Temple and Lehmann bounds for a harmonic trap with a Gaussian dimple in the s wave

In the continuum in three dimensions, H = −½∇² + V(r) (ħ = 1, unit mass), with V(r) = r²/2 − e^(−8r²). Bound the lowest level E with ℓ = 0, using N-term polynomials in r times r e^(−1.25r) or in r² times r e^(−0.5r²) as reduced radial functions. Errors are relative to the kinetic energy.

Bounds are rounded outwards (lower ones down, upper ones up), and Temple's parameter ρ is rounded down. Errors and the gap come from the printed numbers.

Temple's bound, E ≥ ⟨H⟩ − σ²/(ρ − ⟨H⟩) with σ² = ⟨H²⟩ − ⟨H⟩², follows from (H − E)(H − ρ) ≥ 0. It needs a ρ above ⟨H⟩ and no higher than the rest of this sector's spectrum. Interval arithmetic shows V ≥ 1722.4274 − 0.00001414655/sinh²(0.017r) − 1722.404742 sech²(0.017r). That Pöschl–Teller potential, a constant plus ½[α²s(s − 1)/sinh²(αr) − α²b(b + 1) sech²(αr)] with α = 0.017, s = 0.89 and b = 3452, adds ½[−α²(b − s − 2n)²] to that constant for n nodes. It therefore has its second level at 1722.4274 + ½[−(0.017·3449.11)²] ≈ 3.403, so take ρ = 3.4. For reference, node counting gives 1.460797 < E < 1.460798, with a kinetic energy near 0.778. The tables give the N-term Ritz upper bound, that state's variance and Temple bound, and Lehmann's lower bound. Brackets give errors from the middle of the node count's interval.

For u = r e^(−1.25r), Hu/u = 1.25/r − 0.78125 + 0.5r² − e^(−8r²). ⟨1/r⟩ = 5/4 = 1.25, ⟨r²⟩ = 1.92 and ⟨e^(−8r²)⟩ ≈ 0.0612974, so ⟨H⟩ ≈ 1.679953. The square is 1.5625/r² − 1.953125/r + 0.6103515625 + 1.25r − 0.78125r² + 0.25r⁴ − 2.5e^(−8r²)/r + 1.5625e^(−8r²) − r²e^(−8r²) + e^(−16r²), so ⟨H²⟩ ≈ 4.88281 − 2.44141 + 0.61035 + 1.50000 − 1.50000 + 2.30400 − 0.60231 + 0.09578 − 0.00828 + 0.02787 ≈ 4.86881 and σ² ≈ 2.04657. Temple subtracts 2.04657/1.72005 ≈ 1.1898.
With u normalized and ru added, the matrices of 1, H and H² are S ≈ [[1, 1.2], [1.2, 1.92]], H ≈ [[1.67995, 2.21196], [2.21196, 5.09972]] and G ≈ [[4.86881, 5.27675], [5.27675, 22.3286]]. From the unrounded entries, Ritz's equation is λ² − 6.28441λ + 7.65522 ≈ 0. Lehmann's bound, the best Temple bound in the span, is the root below ρ of det(G − ρH − λ(H − ρS)), here λ² − 15.2604λ + 8.94764 ≈ 0.
N | Ritz | its σ² | its Temple bound | Lehmann
1 | 1.67996 (28%) | 2.0466 | 0.490 (125%) | 0.490 (125%)
2 | 1.653 (25%) | 2.56 | 0.18 (165%) | 0.610 (109%)
3 | 1.543 (11%) | 0.797 | 1.113 (45%) | 1.321 (18%)
4 | 1.476 (2.0%) | 0.241 | 1.350 (14%) | 1.425 (4.6%)
6 | 1.4687 (1.0%) | 0.178 | 1.376 (11%) | 1.439 (2.8%)
8 | 1.46163 (0.11%) | 0.0479 | 1.436 (3.2%) | 1.4554 (0.69%)
At N = 8 (1.4 s), the Ritz state's innermost 1% of probability carries 66% of σ², and its outermost 1% carries 21%.

For u = r e^(−0.5r²), Hu/u = 1.5 − e^(−8r²). ⟨e^(−8r²)⟩ = 1/27 ≈ 0.0370370, so ⟨H⟩ ≈ 1.462963. The square is 2.25 − 3e^(−8r²) + e^(−16r²), so ⟨H²⟩ ≈ 2.250000 − 0.111111 + 0.014267 ≈ 2.153156 and σ² ≈ 0.012895. Temple subtracts 0.012895/1.9370 ≈ 0.006657.
Adding r²u gives S ≈ [[1, 1.5], [1.5, 3.75]], H ≈ [[1.46296, 2.24383], [2.24383, 8.62329]] and G ≈ [[2.15316, 3.45651], [3.45651, 23.4627]]. From the unrounded entries, Ritz's equation is λ² − 4.918610λ + 5.053858 ≈ 0. Lehmann's is λ² − 5.176039λ + 5.418106 ≈ 0.
N | Ritz | its σ² | its Temple bound | Lehmann
1 | 1.4630 (0.28%) | 0.0129 | 1.4563 (0.58%) | 1.4563 (0.58%)
2 | 1.46215 (0.17%) | 0.0118 | 1.4560 (0.62%) | 1.4567 (0.53%)
3 | 1.46173 (0.12%) | 0.0104 | 1.4563 (0.58%) | 1.4569 (0.50%)
4 | 1.46147 (0.086%) | 0.00896 | 1.4568 (0.51%) | 1.4573 (0.45%)
6 | 1.46116 (0.047%) | 0.00644 | 1.4578 (0.39%) | 1.4580 (0.36%)
8 | 1.46101 (0.027%) | 0.00449 | 1.4586 (0.28%) | 1.4588 (0.26%)
At N = 8 (50 ms), the Ritz state's innermost 1% of probability carries 37% of σ², and its outermost 1% carries 7%. The node count's ρ = 3.45 would take Lehmann's bound to 1.4597 (0.14%).

With ρ = 3.4, the tables give at best 1.4588 ≤ E ≤ 1.46101, a gap of 0.28%.